Building the Kantorovich potential of five electrons on 11 sites of a square lattice

A finite lattice model has five electrons, at most one per site. The sites are A (1,0), B (2,0), C (3,0), D (0,1), E (1,1), F (2,1), G (3,1), H (0,2), J (1,2), K (2,2), L (3,2):

    A B C
  D E F G
  H J K L

The Coulomb pair energy 100/r is rounded to w = 100, 71, 50, 45, 35, 33, 32, 28 at squared distances r² = 1, 2, 4, 5, 8, 9, 10, 13. The mean occupations are ρ = A 0.6, B 0.5, C 0.2, D 0.7, E 0.4, F 0.8, G 0.4, H 0.5, J 0.4, K 0.2, L 0.3. A plan is a mixture of configurations (lists of occupied sites) with these means, and V is the least mean repulsion of any plan. No quantum state with these occupations has less.

The pair energies are
    B   C  D   E   F   G   H   J   K   L
A 100  50 71 100  71  45  45  50  45  35
B     100 45  71 100  71  35  45  50  45
C         32  45  71 100  28  35  45  50
D            100  50  33 100  71  45  32
E                100  50  71 100  71  45
F                    100  45  71 100  71
G                         32  45  71 100
H                            100  50  33
J                                100  50
K                                    100

Given any potential u on the sites, call a configuration's repulsion minus its sum of u its net energy. If c is the lowest of the 462 net energies, averaging gives V ≥ c + Σ u_i ρ_i. Start from the Hartree potential Σ_{j≠i} w_ij ρ_j, rounded: u = A 287, B 307, C 269, D 262, E 378, F 314, G 284, H 257, J 309, K 324, L 247. The lowest is BEGHK, with c = 572 − 307 − 378 − 284 − 257 − 324 = −978, so V ≥ −978 + 1469.9 = 491.9.

If every lowest configuration has at most k electrons in a set S, but ρ(S) > k, raising u on S by δ gains δ(ρ(S) − k), until a fuller configuration ties. Each step scans many sets for an S with a large gain. It lists the configurations that are lowest, then one that ties with them soonest and its present net energy.
1. S = ABDFHJ has ρ = 3.5 but gets 2 from BEGHK. ABGHJ has 4 there, at 568 − 287 − 307 − 284 − 257 − 309 = −876, so δ = 102/2 = 51. Now u = (338, 358, 269, 313, 378, 365, 284, 308, 360, 324, 247), c = −1080, V ≥ 568.4.
2. S = ADEFGHL has ρ = 3.7 but gets 3 from ABGHJ, BEGHK. ADFGJ has 4 there, at 607 − 338 − 313 − 365 − 284 − 360 = −1053, so δ = 27. Now u = (365, 358, 269, 340, 405, 392, 311, 335, 360, 324, 274), c = −1161, V ≥ 587.3.
3. S = BDEF has ρ = 2.4 but gets at most 2 from ABGHJ, ADFGJ, BEGHK. BEFHL has 3 there, at 616 − 358 − 405 − 392 − 335 − 274 = −1148, so δ = 13. Now u = (365, 371, 269, 353, 418, 405, 311, 335, 360, 324, 274), c = −1187, V ≥ 592.5.
4. S = ABCDEFK has ρ = 3.4 but gets 3 from ADFGJ, BEFHL, BEGHK. ABDFJ has 4 there, at 674 − 365 − 371 − 353 − 405 − 360 = −1180, so δ = 7. Now u = (372, 378, 276, 360, 425, 412, 311, 335, 360, 331, 274), c = −1208, V ≥ 595.3.
5. S = DH has ρ = 1.2 but gets 1 from ABDFJ, ACDFJ, ADFGJ, BEFHL, BEGHK. BDFHL has 2 there, at 556 − 378 − 360 − 412 − 335 − 274 = −1203, so δ = 5. Now u = (372, 378, 276, 365, 425, 412, 311, 340, 360, 331, 274), c = −1213, V ≥ 596.3.
6. S = ABCDEFGKL has ρ = 4.1 but gets 4 from ABDFJ, ACDFJ, ADFGJ, BDFHL, BEFHL, BEGHK. BDEGK has 5 there, at 607 − 378 − 365 − 425 − 311 − 331 = −1203, so δ = 10. Now u = (382, 388, 286, 375, 435, 422, 321, 340, 360, 341, 284), c = −1253, V ≥ 597.3.
7. S = ADEFHK has ρ = 3.2 but gets 3 from ABDFJ, ACDFJ, ADFGJ, BDEGK, BDFHL, BEFHL, BEGHK. ADFHL has 4 there, at 553 − 382 − 375 − 422 − 340 − 284 = −1250, so δ = 3. Now u = (385, 388, 286, 378, 438, 425, 321, 343, 360, 344, 284), c = −1262, V ≥ 597.9.
8. S = ABCDEFGH has ρ = 4.1 but gets 4 from ABDFJ, ACDFJ, ADFGJ, ADFHL, BDEGK, BDFHL, BEFHL, BEGHK. ADFGH has 5 there, at 592 − 385 − 378 − 425 − 321 − 343 = −1260, so δ = 2. Now u = (387, 390, 288, 380, 440, 427, 323, 345, 360, 344, 284), c = −1270, V ≥ 598.1.

The lowest configurations can now be mixed into ρ, and such a plan attains the bound:
probability | configuration | repulsion | sum of u
0.2 | ACDFJ | 50 + 71 + 71 + 50 + 32 + 71 + 35 + 50 + 71 + 71 = 572 | 1842
0.2 | BEFHL | 71 + 100 + 35 + 45 + 100 + 71 + 45 + 45 + 71 + 33 = 616 | 1886
0.1 | ABDFJ | 100 + 71 + 71 + 50 + 45 + 100 + 45 + 50 + 71 + 71 = 674 | 1944
0.1 | ADFGH | 71 + 71 + 45 + 45 + 50 + 33 + 100 + 100 + 45 + 32 = 592 | 1862
0.1 | ADFGJ | 71 + 71 + 45 + 50 + 50 + 33 + 71 + 100 + 71 + 45 = 607 | 1877
0.1 | ADFHL | 71 + 71 + 45 + 35 + 50 + 100 + 32 + 45 + 71 + 33 = 553 | 1823
0.1 | BDEGK | 45 + 71 + 71 + 50 + 100 + 33 + 45 + 50 + 71 + 71 = 607 | 1877
0.1 | BEGHK | 71 + 71 + 35 + 50 + 50 + 71 + 71 + 32 + 71 + 50 = 572 | 1842
Hence V = 0.2·572 + 0.2·616 + 0.1·674 + 0.1·592 + 0.1·607 + 0.1·553 + 0.1·607 + 0.1·572 = 598.1, which is 136.7 below the mean field, Σ_{i<j} w_ij ρ_i ρ_j = 734.8. Relative to that 136.7, the gap was 78% initially, 7.9% after step 2, 2.0% after step 4, 0.59% after step 6 and 0.15% after step 7.

Other starting points would have given:
trial potential | u, rounded | lowest | V ≥ | gap
zero | 0, 0, 0, 0, 0, 0, 0, 0, 0, 0, 0 | ACDHL, ACDJL, ACHJL | 476 | 89%
the Fermi–Amaldi potential, 4/5 of Σ_{j≠i} w_ij ρ_j | 229, 246, 215, 209, 302, 251, 227, 206, 247, 259, 198 | BEGHK | 507.1 | 67%
the potential of ρ less the one unit of charge nearest the site (its own first) | 247, 257, 189, 232, 318, 294, 224, 207, 249, 244, 180 | BEGHK | 556.8 | 30%